Four spinless fermions on a ring with a barrier

Four spinless fermions (ħ = m = 1) move in the continuum on a ring of circumference 12, with −6 ≤ x ≤ 6, in the potential v(x) = 0.5χ[−0.5, 0.5], where χ is 1 on its interval and 0 elsewhere. They have the Rydberg-dressed repulsion w(r) = 2/[1 + (r/2)⁶] along the chord r = (12/π)|sin(πΔx/12)|. E is the lowest level without flux. What does a flux Φ of half a quantum do?

Bounds, including those on w and one-particle levels, are rounded outwards (lower ones down, upper ones up). Gaps come from the printed numbers.

The lowest one-particle levels are:
Φ | orbital | free wavenumber | energy to first order in v | certified at least
0 | 1 | 0 | 0 + 0.042 | 0.021
0 | 2, 3 | ±(1/6)π | 0.137 + 0.042 ± 0.040 | 0.138, 0.208
0 | 4, 5 | ±(1/3)π | 0.548 + 0.042 ± 0.034 | 0.554, 0.628
0 | 6, 7 | ±(1/2)π | 1.234 + 0.042 ± 0.027 | 1.247, 1.308
½ | 1, 2 | ±(1/12)π | 0.034 + 0.042 ± 0.041 | 0.034, 0.088
½ | 3, 4 | ±(1/4)π | 0.308 + 0.042 ± 0.038 | 0.312, 0.386
½ | 5, 6 | ±(5/12)π | 0.857 + 0.042 ± 0.031 | 0.866, 0.935
Dropping w gives E ≥ 0.021 + 0.138 + 0.208 + 0.554 = 0.921, and w ≥ w(12/π) ≥ 0.040 for each of six pairs raises that to 1.161.

A preliminary trial state gives E ≤ 3.26. Bazley's inequality w ≥ P[P(w + c)⁻¹P]⁻¹P − c holds for any projection P and shift c > 0. If P keeps the orbital products with energy under the cutoff 3.26 + 6c, all others stay at or above 3.26, and a finite matrix gives the bound. Projected singly, the pairs in the orbitals (1,2,3,4), even or odd under exchange, would trade means for harmonic means:
pair | number | ⟨w⟩ | 1/⟨1/(w + 0.05)⟩ − 0.05
(1,2) odd | 1 | 0.770 − 0.540 ≈ 0.230 | 0.087
(1,3) odd | 1 | 0.706 − 0.422 ≈ 0.284 | 0.098
(1,4) odd | 1 | 0.762 − 0.192 ≈ 0.570 | 0.205
(2,3) odd | 1 | 0.695 − 0.165 ≈ 0.530 | 0.182
(2,4) odd | 1 | 0.762 − 0.255 ≈ 0.507 | 0.121
(3,4) odd | 1 | 0.755 − 0.278 ≈ 0.477 | 0.121
First order is about 0.921 + 0.230 + 0.284 + 0.570 + 0.530 + 0.507 + 0.477 ≈ 3.519. The cutoff 3.56 keeps 51 states and gives 3.119. The best trial state's main configurations in the first eight orbitals have these uncertified weights.
orbitals | energy | in that matrix's lowest state | in the best trial state
(1,2,3,4) | 0.021 + 0.138 + 0.208 + 0.554 = 0.921 | 0.8234 | 0.8706
(1,3,4,6) | 0.021 + 0.208 + 0.554 + 1.247 = 2.030 | 0.0292 | 0.0255
(1,2,5,6) | 0.021 + 0.138 + 0.628 + 1.247 = 2.034 | 0.0144 | 0.0154
(1,2,4,5) | 0.021 + 0.138 + 0.554 + 0.628 = 1.341 | 0.0164 | 0.0151
(1,3,5,7) | 0.021 + 0.208 + 0.628 + 1.308 = 2.165 | 0.0148 | 0.0142
(1,4,6,7) | 0.021 + 0.554 + 1.247 + 1.308 = 3.130 | 0.0309 | 0.0137
(1,2,4,7) | 0.021 + 0.138 + 0.554 + 1.308 = 2.021 | 0.0133 | 0.0127
all others | – | 0.0576 | 0.0328

Rayleigh–Ritz gives upper bounds, and gaps are relative to w's effect, 2.32.
c | cutoff | states | lower | upper | gap | time
0.05 | 3.56 | 51 | 3.11 | 3.28 | 7.3% | 80 ms
0.3 | 5.06 | 134 | 3.214 | 3.252 | 1.6% | 0.097 s
0.7 | 7.46 | 329 | 3.231 | 3.248 | 0.73% | 0.19 s
1.5 | 12.26 | 1045 | 3.24283 | 3.24331 | 0.021% | 0.96 s
So 3.24283 ≤ E ≤ 3.24331. The trial state has ⟨Σw⟩ ≈ 2.13 and largest natural occupations 0.988, 0.973, 0.969, 0.959.

The same method encloses the other state.
state | bound without w | main orbitals and weight | lower | upper | minus E
lowest level at Φ = ½ | 0.820 | (1,2,3,4), 87% | 3.15844 | 3.15892 | [−0.08487, −0.08391]
The flux lowers the ground state by between 0.08391 and 0.08487.

Other repulsions give:
w | ground state at Φ = 0 | at Φ = ½ | shift
0.2/[1 + (r/2)⁶] | [1.17883, 1.17889] | [1.08002, 1.08008] | [−0.09887, −0.09875]
0.5/[1 + (r/2)⁶] | [1.54834, 1.54915] | [1.45263, 1.45344] | [−0.09652, −0.09490]
1/[1 + (r/2)⁶] | [2.1366, 2.1390] | [2.0453, 2.0477] | [−0.0937, −0.0889]
3/[1 + (r/2)⁶] | [4.264, 4.284] | [4.1948, 4.1994] | [−0.0892, −0.0646]